Relaxation rate of a birth–death process with inflow

A count n = 0, 1, 2, … rises by one at rate b(n) = 3 (inflow) and falls by one at rate d(n) = 4 min(n, 3) + max(n − 3, 0) (service + impatience). Bound the generator's gap Δ, with no cut-off on n.

Bounds are rounded outwards (lower ones down, upper ones up), and the constant B in Hardy's inequality is rounded up. Percentages come from the printed bounds.

For any observable f, the differences f(n+1) − f(n) decay under a tridiagonal matrix whose row n is −d(n), a(n) = b(n) + d(n+1), −b(n+1). Constants drop out, so its lowest level is Δ. A positive trial vector with successive ratios v(n) gives Chen's Barta-type bound Δ ≥ inf κ(n), κ = a(n) − d(n)/v(n−1) − b(n+1)v(n).
With v = 1, κ = 1 for n ≥ 3, and runs 4, 4, 4, 1, 1, 1, …. Its least value is at n = 3, so Δ ≥ 1.
With v = 4/3, κ = 0.25n + 2.25 for n ≥ 3, and runs 3, 4, 5, 3, 3.25, 3.5, …. Its least value is at n = 0, so Δ ≥ 3.

From π(n+1)/π(n) = b(n)/d(n+1), the equilibrium π runs 0.471, 0.353, 0.133, 0.033, 0.0076, …, with median 1. Hardy's inequality gives Δ ≥ 1/(4B), where B is the largest product of a tail's probability and the resistance Σ1/(πb) between it and the median. From the unrounded π, the largest on each side are 1/b(0) = 1/3 for n = 0 and 0.175 × 0.943 for n ≥ 2. So Δ ≥ 1/(4 × 0.334) ≥ 0.748.

To force κ ≥ x, take p(n) = b(n+1)v(n) from the pivots p(n) = a(n) − x − b(n)d(n)/p(n−1):
n | b | d | a | p at x = 3.74, rounded down | at 3.76, up
0 | 3 | 0 | 7 | 3.26 | 3.24
1 | 3 | 4 | 11 | 3.57 | 3.54
2 | 3 | 8 | 15 | 4.53 | 4.47
3 | 3 | 12 | 16 | 4.31 | 4.19
4 | 3 | 13 | 17 | 4.21 | 3.94
5 | 3 | 14 | 18 | – | 3.59
6 | 3 | 15 | 19 | – | 2.71
7 | 3 | 16 | 20 | – | −1.47
As p(4) ≥ (7/5)b(5), continue with v = 7/5. Then κ(5 + j) − 3.74 ≥ (100j + 21)/350 ≥ 0, so Δ ≥ 3.74. The pivot −1.47 shows that a finite block has a level at or below 3.76, so Δ ≤ 3.76.

The same two tests, with x optimized:
pivots kept | tail v | Δ ≥ | Δ ≤ | width over the best upper bound | seconds
2 | 13/9 | 3.35 | 5.01 | 44% | 0.01
3 | 8/5 | 3.689 | 4.31 | 17% | 0.02
5 | 7/5 | 3.7449 | 3.86 | 3.1% | 0.01
7 | 13/10 | 3.75024 | 3.766 | 0.42% | 0.01
9 | 5/4 | 3.75054 | 3.7520 | 0.039% | 0.02
10 | 11/9 | 3.75057 | 3.75092 | 0.0093% | 0.01
12 | 6/5 | 3.75057 | 3.75060 | <0.001% | 0.02

So 3.75057 ≤ Δ ≤ 3.75060, a width of under 0.001% of the upper bound. Hardy reaches 20% of that bound, and v = 4/3 reaches 80%. The test function n has ⟨b⟩/Var n ≈ 3.00/0.784, about 1.02 times that bound (uncertified).